The order of the low levels of LiH₄⁵⁺ (centred tetrahedron, R = 1.5 bohr)

Two electrons move in the continuum around fixed nuclei: H(1), H(2), H(3) and H(4) form a regular tetrahedron, at a distance R from Li at its centre, where R = 1.5. In atomic units Ĥ = h₁ + h₂ + 1/r₁₂, with h = −∇²/2 − 3/r_Li − 1/r_H(1) − 1/r_H(2) − 1/r_H(3) − 1/r_H(4). Energies omit the nuclear repulsion, 4·3/1.5 + 6·1/2.45 ≈ 10.449. The point group is Td, with Li at (0, 0, 0) and H(1) at (0.87, 0.87, 0.87) and the others placed by symmetry. Levels are numbered 1¹A₁, 2¹A₁, … in each sector. How much of their order can be proved?

Bounds are rounded outwards (lower ones down, upper ones up). Gaps come from the printed numbers.

The states of h below −1.44 are counted by the eigenvalues above 1 of its Birman–Schwinger kernel. Expanding that in 1925 Sturmians, with a bound on the rest, shows that eigenvalue number 22 is at most 0.974, so there are only 21: 4×a₁ + 4×t₂ + e + t₁. Gaussian orbitals |i⟩ approximate those, and 3×t₂ + e + 2×a₁ more allow for correlation. Bounds on their residuals prove h ≥ Σ eᵢ|i⟩⟨i| − 1.44(1 − P), where P projects on all 34. These are the main ones used below, with their radius about the centre of charge, their mean inverse distance from each kind of centre (which shows where they sit) and their e:

orbital | √⟨r²⟩ | ⟨1/r_Li⟩ | ⟨1/r_H(1)⟩ | e
1a₁ | 0.576 | 3.00 | 0.67 | −7.169
1t₂ | 1.42 | 0.89 | 0.68 | −3.649
2a₁ | 1.63 | 1.03 | 0.65 | −3.472
2t₂ | 1.91 | 0.64 | 0.59 | −2.440
1e | 2.1 | 0.57 | 0.50 | −2.226

Without repulsion a configuration has its bare energy, the sum of its e. A state with an electron outside P is only known to lie above −7.169 − 1.44 = −8.609, a ceiling on every bound from these orbitals. Bazley's projection restores part of the repulsion: by Cauchy–Schwarz, 1/r₁₂ is at least the operator that is (Q r₁₂ Q)⁻¹ on a set Q of configurations and 0 elsewhere, so that replacement lowers every level. Here Q holds all 1156 products, and the true Ĥ in the same space gives upper bounds (20 s). Each gap is relative to the level's distance below the one-electron ion at −7.167.

level | leading configuration (uncertified) | its bare energy | lower | upper | gap
1¹A₁ | (1a₁)² 97% | −7.169 − 7.169 = −14.338 | −12.748 | −12.602 | 2.7%
1³T₂ | 1a₁ 1t₂ 98% | −7.169 − 3.649 = −10.818 | −10.077 | −10.063 | 0.48%
1¹T₂ | 1a₁ 1t₂ 96% | −7.169 − 3.649 = −10.818 | −9.994 | −9.964 | 1.1%
1³A₁ | 1a₁ 2a₁ 98% | −7.169 − 3.472 = −10.641 | −9.978 | −9.964 | 0.50%
2¹A₁ | 1a₁ 2a₁ 93% | −7.169 − 3.472 = −10.641 | −9.830 | −9.758 | 2.8%
2³T₂ | 1a₁ 2t₂ 97% | −7.169 − 2.440 = −9.609 | −9.036 | −9.013 | 1.2%
2¹T₂ | 1a₁ 2t₂ 95% | −7.169 − 2.440 = −9.609 | −9.025 | −8.997 | 1.5%
1³E | 1a₁ 1e 99% | −7.169 − 2.226 = −9.395 | −8.872 | −8.848 | 1.4%
1¹E | 1a₁ 1e 98% | −7.169 − 2.226 = −9.395 | −8.869 | −8.843 | 1.6%

The same calculation puts every other level at −8.661 or above, so exactly 2·1 + 1·2 + 3·3 + 1·6 + 2·9 = 37 states lie lower, counting each level's spin and spatial degeneracy. The proved order is 1¹A₁ < 1³T₂ < {1¹T₂, 1³A₁} < 2¹A₁ < {2³T₂, 2¹T₂} < {1³E, 1¹E}, with overlapping enclosures in braces.

Separate Temple–Lehmann bounds with correlated Gaussians narrow 1¹A₁ to [−12.6130512, −12.6129606], 1³T₂ to [−10.065412, −10.065229] and 1¹T₂ to [−9.968900, −9.968613].

Where one configuration makes up at least half of both a triplet and a singlet of the same symmetry, the best of these enclosures test Hund's rule. The means are those of the pure configuration in each spin:

configuration | levels | ⟨r₁₂⟩ | ⟨1/r₁₂⟩ | singlet − triplet | lower level
1a₁ 1t₂ | 1³T₂, 1¹T₂ | 1.48, 1.36 | 0.787, 0.936 | [0.096329, 0.096799] | triplet
1a₁ 2a₁ | 1³A₁, 2¹A₁ | 1.64, 1.59 | 0.697, 0.923 | [0.134, 0.220] | triplet
1a₁ 2t₂ | 2³T₂, 2¹T₂ | 1.88, 1.87 | 0.616, 0.648 | [−0.012, 0.039] | undecided
1a₁ 1e | 1³E, 1¹E | 2.03, 2.03 | 0.565, 0.577 | [−0.021, 0.029] | undecided